Stability against breakup of ⁹Be p̄ p̄ μ⁻

Four point charges move in continuous three-dimensional space, with H = Σ pᵢ²/2mᵢ + Σᵢ<ⱼ qᵢqⱼ/rᵢⱼ and ħ = 1. Particles 1 to 4 are ⁹Be, p̄, p̄, μ⁻, with charges +4, −1, −1, −1 and masses 79.43, 8.88, 8.88, 1 in muon masses, so that energies are in muonic hartree. Only Coulomb forces act, and nothing decays. E is the bottom of the spectrum, at zero total momentum, with identical particles symmetric in space. Labels such as 12 name groups of particles. Is there a bound state, and by how much?

All bounds are rounded outwards (lower ones down, upper ones up). Percentages come from the printed numbers and, except the first trial function's, are rounded down.

By the HVZ theorem the continuum starts at the lowest breakup into two fragments. A trial energy proves binding only against lower bounds on those. A fragment with no attraction counts as 0, and a pair with attraction −g/r and ν = 1/mᵢ + 1/mⱼ has −g²/(2ν). Triples are bounded below by a verified local energy (Barta) or by their pairs. Upper bounds come from Gaussians or from their own breakups. Rounded outwards:
12 (⁹Be p̄), 13: g = 4, ν = 1/79.43 + 1/8.88, energy [−63.897, −63.896]
14 (⁹Be μ⁻): g = 4, ν = 1/79.43 + 1, energy [−7.901, −7.900]
123 (⁹Be p̄ p̄): [−109.106, −108.929], at least 70% below its pair 12
124 (⁹Be p̄ μ⁻), 134: [−68.505, −68.387], at least 7.0% below its pair 12

The breakups, up to symmetry, are:
fragments | their charges | energy
123 + 4 | +2, −1 | [−109.106, −108.929]
124 + 3 | +2, −1 | [−68.505, −68.387]
12 + 34 | +3, −2 | [−63.897, −63.896]
14 + 23 | +3, −2 | [−7.901, −7.900]
234 + 1 | −3, +4 | 0
The lowest is 123 + 4. If the lowest breakup has oppositely charged fragments, their 1/r tail binds them. Here every breakup is of that type. So the system is bound whatever a trial function gives.

A first trial function is exp(−Σ aᵢⱼrᵢⱼ²), with a₁₂ = a₁₃ = 240, a₁₄ = 1.1 and the rest zero. Its kinetic energy is (3/2)Σaν ≈ (3/2)(2 × 240 × 0.1252 + 1.1 × 1.013) ≈ 91.8. Each ⟨1/r⟩ is √(8/(πΩ)), where Ω is the pair's resistance in a network of conductances aᵢⱼ: Ω₁₂ = Ω₁₃ = 0.004167, Ω₁₄ = 0.9091, Ω₂₃ = 0.008333, Ω₂₄ = Ω₃₄ = 0.9133. The potential energy is −8 × 24.72 − 4 × 1.674 + 17.48 + 2 × 1.670 ≈ −183.6. The total, about −91.8, is 16% short of −109.106.

Sums of such Gaussians, symmetrized and with every aᵢⱼ locally optimized as a random search adds terms, under a growing cap on their widths, give in ball arithmetic the upper bounds U. Margins are relative, and rounded down.
Gaussians | U | margin below −109.106 | below −108.929 (no proof) | seconds
1 | −99.4 | −8.90% | −8.75% | 0.02
3 | −109.5 | 0.361% | 0.524% | 0.08
8 | −110.6 | 1.36% | 1.53% | 0.3
20 | −110.896 | 1.64% | 1.80% | 1.0
60 | −110.942 | 1.68% | 1.84% | 2.9
200 | −110.944 | 1.68% | 1.84% | 14

U first passes −109.106 with three Gaussians. The system is bound, by at least 1.83. A separate splitting of H into triples gives E ≥ −112.84, so the binding energy is at most 3.92.

In the last trial state (⟨1/r⟩ is rounded so as to raise the energy, and ⟨r⟩ is uncertified):
pairs | qᵢqⱼ | ⟨1/r⟩ | ⟨r⟩ | ⟨r⟩ of the pair alone
12, 13 | −4 | 29.448 | 0.0519 | 0.0470
14 | −4 | 2.0288 | 0.745 | 0.380
23 | +1 | 17.800 | 0.0760 | –
24, 34 | +1 | 2.0073 | 0.747 | –